A sum of squares for two coupled anharmonic coordinates

(a) A particle in two dimensions has H = −∇² + V with V = 2x⁴ − 2x² − xy/4 + y²/4 (ħ²/2m = 1). E₀ is its lowest energy. Enclose E₀ between a sum of squares and a Gaussian.
(b) As in (a), with V = 2x⁴ − 2x² − xy/2 + y²/4.
(c) As in (a), with V = 2x⁴ − 2x² − xy + y²/4.

Bounds are rounded outwards (lower ones down, upper ones up). Gaps and percentages come from the rounded numbers as printed.

(a) For any real vector field W, H = ΣAᵢ†Aᵢ + U with Aᵢ = ∂ᵢ + Wᵢ and U = V + div W − |W|². So E₀ ≥ min U.

W = (x/3, y/3) has div W = 2/3 and |W|² = x²/9 + y²/9, so
  U = 2x⁴ − 19x²/9 − xy/4 + 5y²/36 + 2/3
    = 2(x² − 26/45)² + (1/5)(x − 5y/8)² + 35y²/576 − 2/2025
and E₀ ≥ −2/2025 > −0.0010.

W = (2x/3, y/3) has div W = 1 and |W|² = 4x²/9 + y²/9, so
  U = 2x⁴ − 22x²/9 − xy/4 + 5y²/36 + 1
    = 2(x² − 47/72)² + (1/6)(x − 3y/4)² + 13y²/288 + 383/2592
and E₀ ≥ 383/2592 > 0.14.

W = (3x/4 − y/10, 9y/20 − x/10) has div W = 6/5 and |W|² = 229x²/400 − 6xy/25 + 17y²/80, so
  U = 2x⁴ − 1029x²/400 − xy/100 + 3y²/80 + 6/5
    = 2(x² − 209/320)² + (1/25)(x − y/8)² + 59y²/1600 + 17759/51200
and E₀ ≥ 17759/51200 > 0.34.

Upper bound. Let ψ² be Gaussian with covariance C = [[α, κ], [κ, β]] and mean 0, so that its kinetic energy is tr C⁻¹/4. Here ⟨V⟩ = 6α² − 2α − κ/4 + β/4. With α = 1/3, β = 1 and κ = 0, E₀ ≤ (3/4 + 1/4) + (2/3 − 2/3 + 1/4) = 5/4 = 1.25.

So 0.34 ≤ E₀ ≤ 1.25, a gap of 54% of the zero-point energy (1.70). Numerically (uncertified) E₀ ≈ 1.169. On the same scale the lower bounds −0.0010, 0.14 and 0.34 miss it by 69%, 61% and 49%, and the upper by 4.8%.

(b) W = (x/3, y/3) has div W = 2/3 and |W|² = x²/9 + y²/9, so
  U = 2x⁴ − 19x²/9 − xy/2 + 5y²/36 + 2/3
    = 2(x² − 47/72)² + (1/2)(x − y/2)² + y²/72 − 481/2592
and E₀ ≥ −481/2592 > −0.19.

W = (4x/5 − y/5, 2y/5 − x/5) has div W = 6/5 and |W|² = 17x²/25 − 12xy/25 + y²/5, so
  U = 2x⁴ − 67x²/25 − xy/50 + y²/20 + 6/5
    = 2(x² − 17/25)² + (1/25)(x − y/4)² + 19y²/400 + 172/625
and E₀ ≥ 172/625 > 0.27.

Upper bound. Here ⟨V⟩ = 6α² − 2α − κ/2 + β/4. With α = 1/3, β = 1 and κ = 0, E₀ ≤ (3/4 + 1/4) + (2/3 − 2/3 + 1/4) = 5/4 = 1.25.

So 0.27 ≤ E₀ ≤ 1.25, a gap of 55% of the zero-point energy (1.78). Numerically (uncertified) E₀ ≈ 1.148. On the same scale the lower bounds −0.19 and 0.27 miss it by 75% and 49%, and the upper by 5.7%.

(c) W = (x/4, y/4) has div W = 1/2 and |W|² = x²/16 + y²/16, so
  U = 2x⁴ − 33x²/16 − xy + 3y²/16 + 1/2
    = 2(x² − 57/64)² + (3/2)(x − y/3)² + y²/48 − 2225/2048
and E₀ ≥ −2225/2048 > −1.09.

W = (x/2, 0) has div W = 1/2 and |W|² = x²/4, so
  U = 2x⁴ − 9x²/4 − xy + y²/4 + 1/2
    = 2(x² − 13/16)² + (x − y/2)² − 105/128
and E₀ ≥ −105/128 > −0.83.

W = (x − y/3, y/3 − x/3) has div W = 4/3 and |W|² = 10x²/9 − 8xy/9 + 2y²/9, so
  U = 2x⁴ − 28x²/9 − xy/9 + y²/36 + 4/3
    = 2(x² − 29/36)² + (1/9)(x − y/2)² + 23/648
and E₀ ≥ 23/648 > 0.03.

Upper bound. Here ⟨V⟩ = 6α² − 2α − κ + β/4. With α = 1/3, β = 4/3 and κ = 1/6, E₀ ≤ (4/5 + 1/5) + (2/3 − 2/3 − 1/6 + 1/3) = 7/6 < 1.17.

So 0.03 ≤ E₀ ≤ 1.17, a gap of 52% of the zero-point energy (2.18). Numerically (uncertified) E₀ ≈ 1.051. On the same scale the lower bounds −1.09, −0.83 and 0.03 miss it by 98%, 86% and 47%, and the upper by 5.5%.